Handy–Bessis bounds for the potential 5/r inside a hard wall at r = 1 (two dimensions, ℓ = 0)

A particle in two dimensions has H = ½p² + V(r) inside a hard wall at r = 1, with V = 5/r and ħ = m = 1. Its angular momentum is ℓ = 0. Bound the lowest level of this sector, E₀.

Bounds, including derived ones, are rounded outwards (lower ones down, upper ones up). Widths and widening factors come from the printed numbers.

The reduced radial function u obeys −0.5u″ + Uu = Eu, with U = −0.125r⁻² + 5r⁻¹, and vanishes at the origin like √r. The lowest state has no node, so μₜ = ∫rᵗ Gu dr, with G = √r, are the moments of a positive measure. For a test function Gh, (H − E)Gh = GR with
  R = −0.5h″ − 0.5r⁻¹h′ + (5r⁻¹ − E)h.
At E = E₀, ∫GRu dr = −σh(1), where σ = 0.5√r |u′| at r = 1. Taking h = rᵗ gives
  −Eμₜ + 5μₜ₋₁ − 0.5t²μₜ₋₂ + σ = 0
With μ₀ = 1, in terms of E and μ₁,
  σ = (−50 + E + 10Eμ₁)/11
  μ₋₁ = (10 + 2E − 2Eμ₁)/11

Their Hankel matrix must be positive, also when weighted by r⁻¹ − 1. Where that fails, some h has R > 0 and is not negative at a wall, which the integral above forbids at E₀. At E = 14.4,
  h = r⁴ − 2.4r³ + 1.4r² − 0.054r + 0.055
  h′ = 4r³ − 7.2r² + 2.8r − 0.054
  h″ = 12r² − 14.4r + 2.8
  R = −14.4r⁴ + 39.56r³ − 40.16r² + 18.5776r − 3.862 + 0.302r⁻¹
R is positive for 0 < r < 1, with minimum 0.0041 at r ≈ 0.657. As h > 0 too, the local energy E + R/h exceeds E, and E₀ > 14.4 (Barta).
At E = 15.6,
  h = −r⁴ + 2.3r³ − 1.2r² − 0.1r + 0.001
  h′ = −4r³ + 6.9r² − 2.4r − 0.1
  h″ = −12r² + 13.8r − 2.4
  R = 15.6r⁴ − 40.88r³ + 38.22r² − 14.79r + 1.8844 + 0.055r⁻¹
R is positive for 0 < r < 1, with minimum 0.0023 at r ≈ 0.421. Here h(1) = 0.001, and h changes sign at r ≈ 0.00904 and just inside the wall. Kept only where h < 0, so that hR < 0, the test function is a trial state of energy below E, so E₀ < 15.6.
At E = 14.88,
  h = r⁶ − 3.9r⁵ + 4.6r⁴ − 1.3r³ − 0.04r² − 0.338r − 0.02195
  h′ = 6r⁵ − 19.5r⁴ + 18.4r³ − 3.9r² − 0.08r − 0.338
  h″ = 30r⁴ − 78r³ + 55.2r² − 7.8r − 0.08
  R = −14.88r⁶ + 63.032r⁵ − 105.948r⁴ + 91.094r³ − 42.7048r² + 10.67944r − 1.283384 + 0.05925r⁻¹
R is positive for 0 < r < 1, with minimum 5.2×10⁻⁴ at r ≈ 0.786. Here h(1) = 0.00005, and h changes sign just inside the wall, so E₀ < 14.88.
The table has the best bounds found as more moments are used, each with an exactly checked h. Diagonalization guides the search for E. The interval's width is relative to the first excitation energy in this sector, E₁ − E₀ ≈ 17.6.

moments up to | matrix size | E₀ | width | seconds
r² | 2 | ≥ 12.7 | — | 0.03
r⁴ | 3 | [14.53, 15.4] | 0.049 | 0.04
r⁶ | 4 | [14.790, 14.868] | 0.0044 | 0.05
r⁸ | 5 | [14.8345, 14.8380] | 2.0×10⁻⁴ | 0.04
r¹⁰ | 6 | [14.835913, 14.835998] | 4.8×10⁻⁶ | 0.05
r¹² | 7 | [14.8359618, 14.8359632] | 8.0×10⁻⁸ | 0.06

With moments up to r⁴: leaving out the matrix weighted by r⁻¹ − 1 widens the interval to [12.8, 15.4], by a factor of 3.0.

E₀ is concave in the coefficient of r⁻¹ in V, with slope ⟨r⁻¹⟩. The same method gives E₀ ≥ 13.858537 at 4.5 and E₀ ≥ 15.793729 at 5.5. The chords to E₀ ≤ 14.8359632 at 5 put ⟨r⁻¹⟩ in [1.915, 1.955], and diagonalization gives 1.934.

Let E* be the lowest level for ℓ = 1. With test functions r^(3/2) h,
  R = −0.5h″ − 1.5r⁻¹h′ + (5r⁻¹ − E)h
  −Eμₜ + 5μₜ₋₁ − 0.5t(t + 2)μₜ₋₂ + σ = 0
  σ = (−50 + 3E + 10Eμ₁)/13
  μ₋₁ = (10 + 2E − 2Eμ₁)/13
At E = 16,
  h = r⁴ − r³ − 1.6r² + 1.2r + 0.403
  h′ = 4r³ − 3r² − 3.2r + 1.2
  h″ = 12r² − 6r − 3.2
  R = −16r⁴ + 21r³ + 8.6r² − 19.7r + 5.952 + 0.215r⁻¹
R is positive for 0 < r < 1, with minimum 0.022 at r ≈ 0.649. Also h > 0, so E* > 16.
At E = 17.3,
  h = −r⁴ + 4r² − 3.1r + 0.101
  h′ = −4r³ + 8r − 3.1
  h″ = −12r² + 8
  R = 17.3r⁴ − 5r³ − 57.2r² + 73.63r − 33.2473 + 5.155r⁻¹
R is positive for 0 < r < 1, with minimum 0.013 at r ≈ 0.451. Here h(1) = 0.001, and h changes sign at r ≈ 0.0341 and just inside the wall, so E* < 17.3.
Moments up to r¹² put E* in [16.8339383, 16.8339385], and E* − E₀ in [1.9979751, 1.9979767].